Casimir bounds for Mn₅Cu₂ as a six-armed star

Sites 1, 3, 4, 5, 6 are Mn²⁺ (s = 5/2); sites 2, 7 are Cu²⁺ (s = 1/2). H = Σ J Sᵢ·Sⱼ over 6 bonds (model values, cm⁻¹):
J = 20 on 1–2, 1–7
J = 1 on 1–3, 1–4, 1–5, 1–6
Bound E₀, the lowest of its 31,104 energies, by splitting H into solvable pieces.

Bounds are rounded outwards (lower ones down, upper ones up). Gaps, the slack and its shares come from the printed numbers.

If H is a sum of pieces, E₀ is at least the sum of their lowest eigenvalues. S(A) sums the spins on the sites A, so S(A)² = Σ s(s+1) + 2Σ Sᵢ·Sⱼ. Two such spins of sizes a and b, coupled to c (written a ⊗ b → c), have S(A)·S(B) = [c(c+1) − a(a+1) − b(b+1)]/2. Images are under the 48 symmetries generated by (5 6), (4 5), (3 4) and (2 7).

Minimizing each bond, E₀ ≥ −2×20×(1/2)×(5/2 + 1) − 4×(5/2)×(5/2 + 1) = −105. That would need S₁·S(2…7) = −2×1.75 − 4×8.75 = −38.5, below its minimum −30.

A star is a site with some of its neighbours. A linear program shares the couplings among stars:
  S₁·S(2…7) ≥ −(5/2)×(11 + 1) = −30
  19 S₁·S(2,7) ≥ −19×1×(5/2 + 1) = −66.5
Pairs in several pieces get their full J: 19 + 1 = 20 on 1–2. So E₀ ≥ −30 − 66.5 = −96.5.

Any state's mean energy bounds E₀ from above. A collinear state with 2…7 down satisfies every bond and gives −2×25 − 4×6.25 = −75. In a coupled state Sᵢ acts as gᵢS(A) (projection theorem), with g = 1 at first. Joining A to B adds the energy K times the product S(A)·S(B), where K = Σ J gᵢgⱼ over the bonds between them:
  Align S(2,7) to 1: g = 1/2.
  Align S(3,4,5,6) to 10: g = 1/4.
  S₁ with S(2,7), 5/2 ⊗ 1 → 3/2: product (3.75 − 8.75 − 2)/2 = −3.5, K = 2×20×(1/2) = 20, energy −70; g scales by (8.75 − 3.5)/3.75 = 7/5 and −2/5.
  S(1,2,7) with S(3,4,5,6), 3/2 ⊗ 10 → 17/2: product (80.75 − 3.75 − 110)/2 = −16.5, K = 4×1×(1/4)×(7/5) = 1.4, energy −23.1.
So E₀ ≤ −70 − 23.1 = −93.1, with S = 17/2.

method | certified E₀ | relative gap to −93.716
6 bonds | ≥ −105.000 | 12%
+ 57 stars | ≥ −96.500 | 3.0%
+ mixtures of S(A)², S(B)², S(A)·S(B) (<0.1 s) | ≥ −96.500 | 3.0%
SDP, ⟨O†O⟩ ≥ 0 for O linear in the spins (5 moments, <0.1 s) | ≥ −137.470 | 47%
SDP, O quadratic (24 moments, <0.1 s) | ≥ −93.759 | 0.046%
collinear | ≤ −75.000 | 20%
coupled | ≤ −93.100 | 0.66%
diagonalization (blocks ≤ 466, 0.2 s) | −93.717 to −93.716 | 0

Uncertified ⟨Sᵢ·Sⱼ⟩, averaged over images, in the ground state (coupled state in brackets): −1.74 (−1.75) on 1–2, −6.06 (−5.78) on 1–3. The last split's slack, −93.716 + 96.5 = 2.784, divides among its pieces by how far their means in that state (from unrounded correlations) exceed their minima:
piece | mean | minimum | share with images
S₁·S(2…7) | −27.73 | −30 | 82%
19 S₁·S(2,7) | −65.99 | −66.5 | 18%

Diagonalization finds S = 17/2 for the ground state. It puts other total spins, led by 15/2, above −91.502, so at least 2.214 cm⁻¹ higher.